The two lowest ³Pᵉ levels of charges −1, −1, +3/2 with masses 1, 1, ∞, by a spectral homotopy

Particles 1, 2 and 3 have charges −1, −1, +3/2 and masses 1, 1, ∞, and move in continuous space. The first two are identical, with spin ½. With ħ = 1,
H = p₁²/2 + p₂²/2 − 1.5/r₁ − 1.5/r₂ + 1/r₁₂,
where r₁ and r₂ are measured from particle 3.
The ³Pᵉ sector has L = 1, even parity and antisymmetry in the positions of 1 and 2. It has no s orbitals, so its continuum starts at E∞ = −0.28125, the 2p energy of the pair (1, 3). Enclose its lowest levels E₁ ≤ E₂, relative to the binding energies Bₖ = E∞ − Eₖ, taking the bound on E₃ from a homotopy.

Bounds and the final ranges are rounded outwards (lower ends down, upper ends up), but Ritz values along the path to the nearest. Gaps, shortfalls and margins come from the printed numbers, unless stated otherwise.

The start. Dropping 1/r₁₂ leaves the hydrogenic H(0), whose lowest ³Pᵉ levels are at least −0.56250 (2p²), −0.40625 (2p3p), −0.35157 (2p4p), −0.32625 (2p5p), −0.31250 (2p6p), −0.30421 (2p7p), −0.29883 (2p8p), −0.29514 (2p9p), −0.29250 (2p10p) and −0.29055 (2p11p).

The homotopy. H(t) = H(0) + t × 1/r₁₂ increases with t, so a lower bound on a level holds for all later t. Each step picks a t at which level j is still under the known bound ρ on level j + 1, and bounds level j by Temple's inequality, Eⱼ ≥ ⟨H⟩ − σ²/(ρ − ⟨H⟩), for a function of 113 terms with variance σ². It starts from H(0)'s level 10, and rounds each bound down:
t | known | ⟨H(t)⟩ | σ² | new
0.14 | E₁₀ ≥ −0.29055 | −0.290575 | 1.30e-9 | E₉ ≥ −0.29063
0.275 | E₉ ≥ −0.29063 | −0.290686 | 3.54e-9 | E₈ ≥ −0.29075
0.41 | E₈ ≥ −0.29075 | −0.290832 | 5.75e-9 | E₇ ≥ −0.29091
0.545 | E₇ ≥ −0.29091 | −0.291033 | 7.49e-9 | E₆ ≥ −0.2911
0.685 | E₆ ≥ −0.2911 | −0.291218 | 8.21e-9 | E₅ ≥ −0.29129
0.83 | E₅ ≥ −0.29129 | −0.291418 | 7.68e-9 | E₄ ≥ −0.29148
0.985 | E₄ ≥ −0.29148 | −0.291559 | 7.07e-9 | E₃ ≥ −0.29165
So the index falls from 10 to 3, and that level's Ritz value at t = 1 is −0.29103.

The lowest Ritz values along the path, in the homotopy's space of 113 terms:
t | E₁ | E₂ | E₃ | E₄ | E₅
0 | −0.56250 | −0.40625 | −0.35156 | −0.32625 | −0.31250
0.25 | −0.50342 | −0.37242 | −0.33194 | −0.31346 | −0.30350
0.5 | −0.44916 | −0.34340 | −0.31514 | −0.30257 | −0.29590
0.75 | −0.39966 | −0.31939 | −0.30143 | −0.29377 | −0.28978
1 | −0.35492 | −0.30057 | −0.29103 | −0.28719 | −0.28525

Temple and Lehmann. Take the bound on E₃ as ρ = −0.29165. No level lies between E₂ and ρ, so (H − E₂)(H + 0.29165) ≥ 0. Any ψ with ⟨H⟩ < −0.29165 and variance σ² then gives E₂ ≥ ⟨H⟩ − σ²/(−0.29165 − ⟨H⟩). Temple's bound uses the second Rayleigh–Ritz function, and Lehmann's the function that maximizes the right-hand side, among
ψ = AP(Ω) exp(−0.75r₁ − 0.28r₂) + AP(Ω − 2) exp(−0.87r₁ − 0.87r₂) − (1 ↔ 2),
where wⱼ = xⱼ + iyⱼ, A = w₁z₂ − z₁w₂, and each P(n) is any polynomial of degree n in r₁, r₂, r₁₂ (absent for n < 0). For φ = A exp(−0.75r₁ − 0.28r₂), with θᵢ the angle at particle i,
Hφ/φ ≈ −0.32045 − 0.94/r₂ + 1/r₁₂,
[H, r₁₂]φ/φ ≈ −4/r₁₂ + 0.75 cos θ₁ + 0.28 cos θ₂,
so a factor 1 + 0.25r₁₂ cancels φ's pole at r₁₂ = 0. The table gives the Ritz upper bound, that function's variance, the two lower bounds, and the gap from Lehmann to Ritz.
Ω | terms | Ritz | σ² | Temple | Lehmann | gap/B₂ | seconds
1 | 4 | −0.2978 | 9.11e-4 | −0.45 | −0.351 | 2.8 | 0.02
2 | 11 | −0.3003 | 8.35e-5 | −0.3100 | −0.3060 | 0.30 | 0.04
3 | 23 | −0.30055 | 1.16e-5 | −0.3019 | −0.30119 | 0.033 | 0.07
4 | 42 | −0.300572 | 5.50e-7 | −0.300634 | −0.300611 | 0.0020 | 0.1
5 | 69 | −0.30057299 | 4.12e-8 | −0.3005777 | −0.3005757 | 1.4e-4 | 0.3
6 | 106 | −0.30057302 | 5.55e-9 | −0.30057365 | −0.30057346 | 2.3e-5 | 0.6
7 | 154 | −0.30057302 | 1.61e-9 | −0.30057321 | −0.30057315 | 6.7e-6 | 1
Interval arithmetic certifies −0.30057315 ≤ E₂ ≤ −0.30057302, and the upper bound gives the scale B₂ ≈ 0.01932.

A certificate of 9 terms:
ψ = (1 − 0.02r₂² − 0.0086r₂r₁₂ + 0.0044r₁r₁₂ − 0.0003r₁r₁₂² − 0.000041r₂⁴) A exp(−0.75r₁ − 0.28r₂) + (3.3 − 0.22r₁r₂ + 0.73r₂r₁₂) A exp(−0.87r₁ − 0.87r₂) − (1 ↔ 2)
has ⟨H⟩ ≈ −0.30045 and σ² ≈ 1.32e-5. Subtracting 1.32e-5/0.0088 gives E₂ ≥ −0.3020, which is 0.074 B₂ short of the upper bound. Refitting without each term in turn, with unrounded coefficients, multiplies the shortfall by 2.7, 2.0, 3.0, 1.2, 1.2, 1.5, 3.2, 1.6, 5.3.

Where the slack in E₂ is. By quadrature, each range of the larger distance holds these shares of the Ritz function's probability and variance:
max(r₁, r₂) | probability at Ω = 6 | σ² at Ω = 2 | σ² at Ω = 6
below 1 | < 0.1% | 1.9% | 13.6%
1 to 5 | 3.9% | 59.9% | 75.0%
5 to 20 | 60.0% | 30.6% | 9.9%
20 to 50 | 36.1% | 7.6% | 1.4%
above 50 | < 0.1% | < 0.1% | 0.1%

Level 1. The lower bound on E₂, rounded down, now serves as ρ = −0.3006, with
ψ = AP(Ω) exp(−0.75r₁ − 0.59r₂) + AP(Ω − 2) exp(−1.3r₁ − 1.3r₂) − (1 ↔ 2). Its first term has Hφ/φ ≈ −0.4553 − 0.32/r₂ + 1/r₁₂.
Ω | terms | Ritz | σ² | Temple | Lehmann | gap/B₁ | seconds
0 | 1 | −0.338 | 0.00747 | −0.54 | −0.54 | 2.7 | 0.01
1 | 4 | −0.35436 | 1.96e-4 | −0.3581 | −0.3566 | 0.030 | 0.01
2 | 11 | −0.354883 | 3.36e-5 | −0.35551 | −0.35508 | 0.0027 | 0.04
3 | 23 | −0.3549156 | 1.71e-6 | −0.354948 | −0.354935 | 2.6e-4 | 0.07
4 | 42 | −0.35491647 | 2.47e-7 | −0.3549211 | −0.3549196 | 4.2e-5 | 0.1
5 | 69 | −0.354916555 | 3.85e-8 | −0.35491727 | −0.35491697 | 5.6e-6 | 0.3
6 | 106 | −0.354916561 | 2.61e-9 | −0.354916610 | −0.354916597 | 4.9e-7 | 0.7
So −0.354916597 ≤ E₁ ≤ −0.354916561, and the upper bound gives the scale B₁ ≈ 0.07367.

A certificate of 8 terms:
ψ = (1 − 0.054r₂ + 0.2r₁₂ + 0.041r₂² − 0.035r₁r₂ − 0.033r₂r₁₂ + 0.032r₁r₁₂ + 0.002r₂²r₁₂) A exp(−0.75r₁ − 0.59r₂) − (1 ↔ 2)
has ⟨H⟩ ≈ −0.3549050 and σ² ≈ 5.66e-6. Subtracting 5.66e-6/0.054305 gives E₁ ≥ −0.355010, which is 0.0013 B₁ short of the upper bound. Refitted without each term in turn, the shortfall grows by factors of 80, 1.7, 48, 25, 22, 3.7, 9.9, 2.1.

What mattered for E₁. With the space at Ω = 5 restricted in one way at a time, the unrounded bounds lie this far from the unrounded Ritz value at Ω = 6, in units of B₁:
restriction | terms | Ritz above | Lehmann below
full space | 69 | 9.3e-8 | 5.5e-6
without exp(−1.3r₁ − 1.3r₂) | 56 | 6.5e-7 | 3.6e-5
no r₁₂ in P | 27 | 0.069 | 0.34
even powers of r₁₂ in P | 42 | 0.0014 | 0.044
P linear in r₁₂ | 46 | 7.1e-6 | 2.3e-4
P quadratic in r₁₂ | 58 | 2.6e-7 | 1.7e-5
exact cusps for each exponential | 44 | 1.5e-6 | 4.5e-5

What the starting level buys:
start at t = 0 | steps in t | E₃ ≥ | margin over E₂'s upper bound, in B₂
E₃ ≥ −0.35157 | none | −0.35157 | too low
E₄ ≥ −0.32625 | 0.325 | −0.32671 | too low
E₅ ≥ −0.3125 | 0.265, 0.535 | −0.31322 | too low
E₆ ≥ −0.30421 | 0.225, 0.45, 0.68 | −0.30507 | too low
E₇ ≥ −0.29883 | 0.195, 0.39, 0.585, 0.785 | −0.29984 | 0.038
E₈ ≥ −0.29514 | 0.17, 0.34, 0.51, 0.685, 0.87 | −0.29621 | 0.23
E₉ ≥ −0.2925 | 0.155, 0.3, 0.45, 0.605, 0.765, 0.93 | −0.29366 | 0.36
E₁₀ ≥ −0.29055 | 0.14, 0.275, 0.41, 0.545, 0.685, 0.83, 0.985 | −0.29165 | 0.46
For comparison, Bazley's method, which replaces 1/r₁₂ by the inverse of the matrix of r₁₂ on 10 hydrogenic states, gives E₃ ≥ −0.29134, a margin of 0.48 B₂.

What follows. Far out, the outer particle feels −0.5/r, so B = 0.125/ν² defines an effective quantum number ν. The last 2 columns show how far each lower bound falls short of the best upper one, divided by that level's scale.
k | Bₖ | ν | H(0) | Lehmann
1 | 0.073666561 to 0.073666597 | 1.302 to 1.303 | 2.8 | 4.9e-7
2 | 0.01932302 to 0.01932315 | 2.543 to 2.544 | 5.5 | 6.7e-6